Chiral two-photon Rabi model with a Stark term: which of two sectors lies lower

A doublet (σz = ±1, σ₊ = σ₋† = |↑⟩⟨↓|) couples to untruncated oscillators a and b. In units of a's quantum,
H = a†a + b†b + 0.5σz + 0.1σz a†a + 0.4(a²σ₊ + a†²σ₋) + 0.4(b†²σ₊ + b²σ₋).
E₁ is the lowest energy among the states that H connects to |0,0,↓⟩ (no quanta in a, none in b), and E₂ the same for |0,0,↑⟩. Enclose E₂ − E₁.

Bounds are rounded outwards (lower ones down, upper ones up), and pivots are rounded down. Gaps come from the printed numbers.

First sector. a²σ₊ annihilates |0,0,↓⟩, and b†²σ₊ and a†²σ₋ alternately generate |0,0,↓⟩, |0,2,↑⟩, |2,2,↓⟩, |2,4,↑⟩, |4,4,↓⟩, …. In this chain d(n) = ⟨n|H|n⟩ and β(n) = ⟨n−1|H|n⟩², counting sites from 0.
|2j,2j,↓⟩: d(2j) = 2j + 2j − 0.5 − 0.1(2j) = 3.8j − 0.5, β(2j) = 0.16(2j)(2j−1).
|2j,2j+2,↑⟩: d(2j+1) = 2j + (2j+2) + 0.5 + 0.1(2j) = 4.2j + 2.5, β(2j+1) = 0.16(2j+2)(2j+1).
Thus d = −0.5, 2.5, 3.3, 6.7, 7.1, 10.9, 10.9, 15.1, … and β = 0, 0.32, 0.32, 1.92, 1.92, 4.8, 4.8, 8.96, ….

Second sector. b²σ₋ annihilates |0,0,↑⟩, and a†²σ₋ and b†²σ₊ alternately generate |0,0,↑⟩, |2,0,↓⟩, |2,2,↑⟩, |4,2,↓⟩, |4,4,↑⟩, ….
|2j,2j,↑⟩: d(2j) = 2j + 2j + 0.5 + 0.1(2j) = 4.2j + 0.5, β(2j) = 0.16(2j)(2j−1).
|2j+2,2j,↓⟩: d(2j+1) = (2j+2) + 2j − 0.5 − 0.1(2j+2) = 3.8j + 1.3, β(2j+1) = 0.16(2j+2)(2j+1).
Thus d = 0.5, 1.3, 4.7, 5.1, 8.9, 8.9, 13.1, 12.7, … and β = 0, 0.32, 0.32, 1.92, 1.92, 4.8, 4.8, 8.96, ….

In the first sector, ψ = (50, −9, 1) has Σψ² = 2582 and Σdψ² = −1250 + 202.5 + 3.3 = −1044.2, and the links subtract 2(450√0.32 + 9√0.32) ≥ 519.2, so ⟨H⟩ ≤ (−1044.2 − 519.2)/2582 ≤ −0.605. For any weight q > 0, a link can lower the energy by at most qψ(n)² + (β/q)ψ(n−1)², by a completed square. So H ≥ diag R, with R(n) = d(n) − q(n) − β(n+1)/q(n+1) and q(0) = 0. In the second sector, q(2j) = 2j and q(2j+1) = 2j+2 give
R(2j) = 4.2j + 0.5 − 2j − 0.16(2j+1) = 1.88j + 0.34,
R(2j+1) = 3.8j + 1.3 − (2j+2) − 0.16(2j+1) = 1.48j − 0.86.
Beyond site 3, R(n) ≥ R(5) = 2.1 ≥ x = 0.188, so there the pivots of H − x, eliminated inwards by p(n) = d(n) − x − β(n+1)/p(n+1), are at least q(n). From q(4) = 4, rounding down:
p(3): 4.912 − 1.92/4 → 4.432
p(2): 4.512 − 1.92/4.432 → 4.078
p(1): 1.112 − 0.32/4.078 → 1.033
p(0): 0.312 − 0.32/1.033 → 0.002
All are positive, so E₂ ≥ 0.188 > −0.605 ≥ E₁.

Conversely, for E₂, ψ = (50, −27, 4, −1) has Σψ² = 3246 and Σdψ² = 1250 + 947.7 + 75.2 + 5.1 = 2278, and the links subtract 2(1350√0.32 + 108√0.32 + 4√1.92) ≥ 1660.6, so ⟨H⟩ ≤ (2278 − 1660.6)/3246 ≤ 0.191. For E₁, q(2j) = 1.6(2j) and q(2j+1) = 1.6(2j+2) give
R(2j) = 3.8j − 0.5 − 1.6(2j) − 0.1(2j+1) = 0.4j − 0.6,
R(2j+1) = 4.2j + 2.5 − 1.6(2j+2) − 0.1(2j+1) = 0.8j − 0.8.
Beyond site 3, R(n) ≥ R(4) = 0.2 ≥ x = −0.608, and from q(4) = 6.4:
p(3): 7.308 − 1.92/6.4 → 7.008
p(2): 3.908 − 1.92/7.008 → 3.634
p(1): 3.108 − 0.32/3.634 → 3.019
p(0): 0.108 − 0.32/3.019 → 0.002
Hence 0.793 ≤ E₂ − E₁ ≤ 0.191 + 0.608 = 0.799.

With more digits, and the two gaps' sum relative to the splitting of about 0.796:
last site kept | E₁ | E₂ | both gaps/splitting | decided | time
1 | [−0.6065, −0.6031] | [0.170, 0.208] | 0.052 | yes | 6 ms
2 | [−0.60606, −0.60582] | [0.1896, 0.1916] | 0.0028 | yes | 7 ms
3 | [−0.6060331, −0.6060238] | [0.18982, 0.19002] | 2.6e-4 | yes | 7 ms
4 | [−0.60603198, −0.60603142] | [0.1899234, 0.1899320] | 1.2e-5 | yes | 7 ms
So 0.7959548 ≤ E₂ − E₁ ≤ 0.7959640 from the last row, against 1 without the coupling. The last row's upper states have ⟨a†a⟩ ≈ 0.00171, ⟨b†b⟩ ≈ 0.0696 and ⟨σz⟩ ≈ −0.932, against ⟨a†a⟩ ≈ 0.470, ⟨b†b⟩ ≈ 0.00955 and ⟨σz⟩ ≈ 0.539 (uncertified).

With the couplings scaled by λ:
λ | E₂ − E₁
0.25 | [0.982, 0.983]
0.5 | [0.934, 0.935]
0.75 | [0.869, 0.870]
1 | [0.795, 0.796]
1.25 | [0.719, 0.720]
1.5 | [0.642, 0.643]
2 | [0.486, 0.487]